³⁸Cl in the d3/2–f7/2 shell model with pairing and quadrupole forces, spin 2

³⁸Cl is modelled as one proton and five neutrons outside an inert ³²S core, in the finite basis of the orbits 0d3/2 and 0f7/2 at ε = 0 and 2.9 MeV. They interact only through isovector pairing of time-reversed states, with G = 0.5 MeV (so that a J = 0 pair in one orbit gains (j + ½)G), and the force −0.15 MeV·(r₁r₂/b²)² P₂(cos θ₁₂) between distinct nucleons, for oscillator orbitals of length b. Bound E, the lowest of the 103 levels with spin I = 2 and either parity.

Bounds are rounded outwards (lower ones down, upper ones up). Gaps come from the printed numbers.

Diagonal elements of the interaction V, in MeV:
d3/2–d3/2, J = 0…3: −1.37, −0.07, 0.22, −0.07
d3/2–f7/2, J = 2…5: −0.34, 0.11, 0.29, −0.16 (T = 0) and −0.34, 0.11, 0.29, −0.16 (T = 1)
f7/2–f7/2, J = 0…7: −2.72, −0.59, −0.34, −0.03, 0.24, 0.38, 0.24, −0.34
Between J = 0 pairs in d3/2, f7/2, V ≈ [−1.37, −1.41; −1.41, −2.72].

Average over all determinants of protons (d3/2)¹, neutrons (d3/2)⁴ (f7/2)¹. Pair counts times means of the unrounded V, isospin 0 then 1, are 2.5·(−0.073) + 7.5·(−0.044) for d3/2–d3/2, with a mean of 0 for the other 5 pairs. With Σε = 2.9, this centroid, taken without regard to spin, is 2.39.

H is the sum over 15 pairs of V + (ε₁ + ε₂)/5, whose lowest eigenvalues, with their (J, T), are at least −2.883 (0⁺, 1), −0.074 (1⁺, 0), −0.074 (3⁺, 0) and −0.048 (0⁺, 1). So E ≥ 15·(−2.883) ≥ −43.25. By Yang's bound one pair state holds at most 6·20/(2·24) = 5/2 pairs, so filling the multiplets gives E ≥ (15/2)·(−2.883) + (15/2)·(−0.074) ≥ −22.18.

Minimizing ⟨H⟩ over two-body density matrices that obey necessary conditions gives a lower bound. Coupled to good angular momentum, the matrix has 24 entries, with ⟨I²⟩ = 6 (which fixes the spin only on average) and ⟨T²⟩ ≥ 6. D, Q and G require ⟨O†O⟩ ≥ 0 for O = aa, a†a† and a†a, and T1 and T2 require ⟨O†O + OO†⟩ ≥ 0 for a†a†a† and a†a†a, in blocks labelled by the rank, parity and isospin of O. Where a row's optimum clearly violates a block not yet imposed, one is named. The last row gives up isospin averaging, to fix exactly Z = 1 valence proton.
conditions | blocks, largest size | E ≥ | gap | violated eigenvalue | time
D | 16, 2 | −24.12 | 710% | G(1⁺, 0): −1.7 | 20 ms
DQ | 32, 2 | −24.12 | 710% | G(1⁺, 0): −1.7 | 30 ms
DG | 40, 2 | −1.98 | 97% | T2(5/2⁻, 1/2): −0.099 | 30 ms
DQG | 56, 2 | −1.98 | 97% | T2(5/2⁻, 1/2): −0.099 | 40 ms
+T1 | 89, 7 | −1.92 | 95% | T2(5/2⁻, 1/2): −0.062 | 80 ms
+T2 | 128, 20 | −1.39 | 80% | – | 0.2 s
+sharp Z | 142, 40 | −0.31 | 50% | – | 1 s
From above, diagonalization in the better parity sector (406 states, 30 ms) gives 1.51. So −0.31 ≤ E ≤ 1.51 MeV, with the lower bound from the +sharp Z row, whose own certificate isn't printed. Gaps to that upper bound are shares of 3.61 MeV, the depth of V's lowest eigenvalue.

In the trial state, the DQG certificate's squares make up its gap of 3.49 MeV (G 89%, D 11%). Of its 24 G blocks, these matter most. Listed, from unrounded values, are the lowest eigenvalue at the DQ optimum, the MeV lost if the block is dropped, its squares' value in the trial state, and the main transitions in its leading square.
block | eigenvalue | loss | value | transitions
(2⁻, 0) | −0.55 | 1.5 | 0.16 | 94% f7/2→d3/2, 6% d3/2→f7/2
(3⁺, 0) | −1.69 | 1.5 | 0.82 | 70% d3/2→d3/2, 30% f7/2→f7/2
(5⁻, 0) | −0.47 | 1.2 | 0.17 | 94% f7/2→d3/2, 6% d3/2→f7/2
(1⁺, 0) | −1.69 | 1.1 | 0.58 | 59% d3/2→d3/2, 41% f7/2→f7/2
(7⁺, 0) | −0.12 | 0.31 | 0.87 | 100% f7/2→f7/2
(4⁻, 0) | −0.47 | 0.29 | 0.34 | 83% f7/2→d3/2, 17% d3/2→f7/2
(3⁻, 0) | −0.49 | 0.11 | 0.09 | 83% f7/2→d3/2, 17% d3/2→f7/2
(2⁺, 0) | 0.58 | 0.012 | 0.04 | 69% d3/2→d3/2, 31% f7/2→f7/2

The orbits' occupations (uncertified), and the number of pairs in the fullest J = 0 isotriplet:
optimum | d3/2 | f7/2 | pairs
DQ | 3.70 | 2.30 | 10.71
DQG | 4.16 | 1.84 | 2.07
+T1 | 3.93 | 2.07 | 2.13
+T2 | 4.42 | 1.58 | 2.03
diagonalization | 4.71 | 1.29 | 1.33

With ⟨H⟩ ≤ 1.51 added, the last rung proves that the lowest state has, on average, 2.85 to 4.95 nucleons in d3/2 and 1.05 to 3.15 in f7/2.